A Delsarte–Yudin test of the axes through a regular simplex with 24 vertices as a ground state of (1 − r²)³ on ℝP²²

N = 24 undirected axes in ℝ²³ act as classical particles. Two at an angle θ have the distance r = sin θ. The energy E sums (1 − r²)³ over all 276 pairs, and E₀ is its minimum. The candidate is the axes through the vectors in ℝ²⁴ with 1 entry 23 and 23 entries −1, normalized, in the hyperplane of zero sum.

Bounds are rounded outwards (lower ones down, upper ones up).

Each has squared length 552. Moving j of the positive entries, in C(1, j) C(23, j) ways, lowers the dot product by 576j, so the inner product of the unit vectors is 1 − (24/23)j. For axes these inner products are squared.

With t = cos²θ, a pair has f(t) = t³. The zonal polynomials of ℝP²² are P₁ = (23t − 1)/22, P₂ = (225t² − 50t + 1)/176, P₃ = (8091t³ − 3915t² + 405t − 5)/4576, … Decimals are calculated from unrounded values, and then rounded.
t | partners n | f | P₁ | P₂ | P₃
1/529 | 23 | 1/148035889 | −1/23 | 1441/279841 | −0.00092840
So E/N = ½ Σ n f = 1/12872686. The candidate's structure factors S_k = 1 + Σ n P_k are S₁ = 0, S₂ = 13608/12167, S₃ = 0.97865, so it's a 1-design. Any configuration's S_k are sums of squares, and for h = Σ c_k P_k,
2E/N = 24c₀ − h(1) + Σ n (f − h) + Σ_(k≥1) c_k S_k.
A bound needs h ≤ f and c₁, c₂, … ≥ 0.

Equality needs h to touch f at the candidate's value of t, tangentially. That takes degree 1, which the design's strength covers. At t = 1/529, f = 1/148035889 and f′ = 3/279841, so the tangent is h = 67/148035889 + (66/6436343) P₁. The slack f − h = (1/529)(t − 1/529)²(2 + 529t) is nonnegative on [0, 1).

Hence E₀/N ≥ (24c₀ − h(1))/2 ≈ (24 × 67/148035889 − 1.07068631×10⁻⁵)/2. Both slack sums vanish exactly on the candidate, so it is a ground state, and 0.0000000776838 ≤ E₀/N ≤ 0.0000000776839. Newton's products have no negative coefficient on P₁, P₂, …, so the proof works for every f with nonnegative derivatives: the candidate is universally optimal in Cohn and Kumar's sense.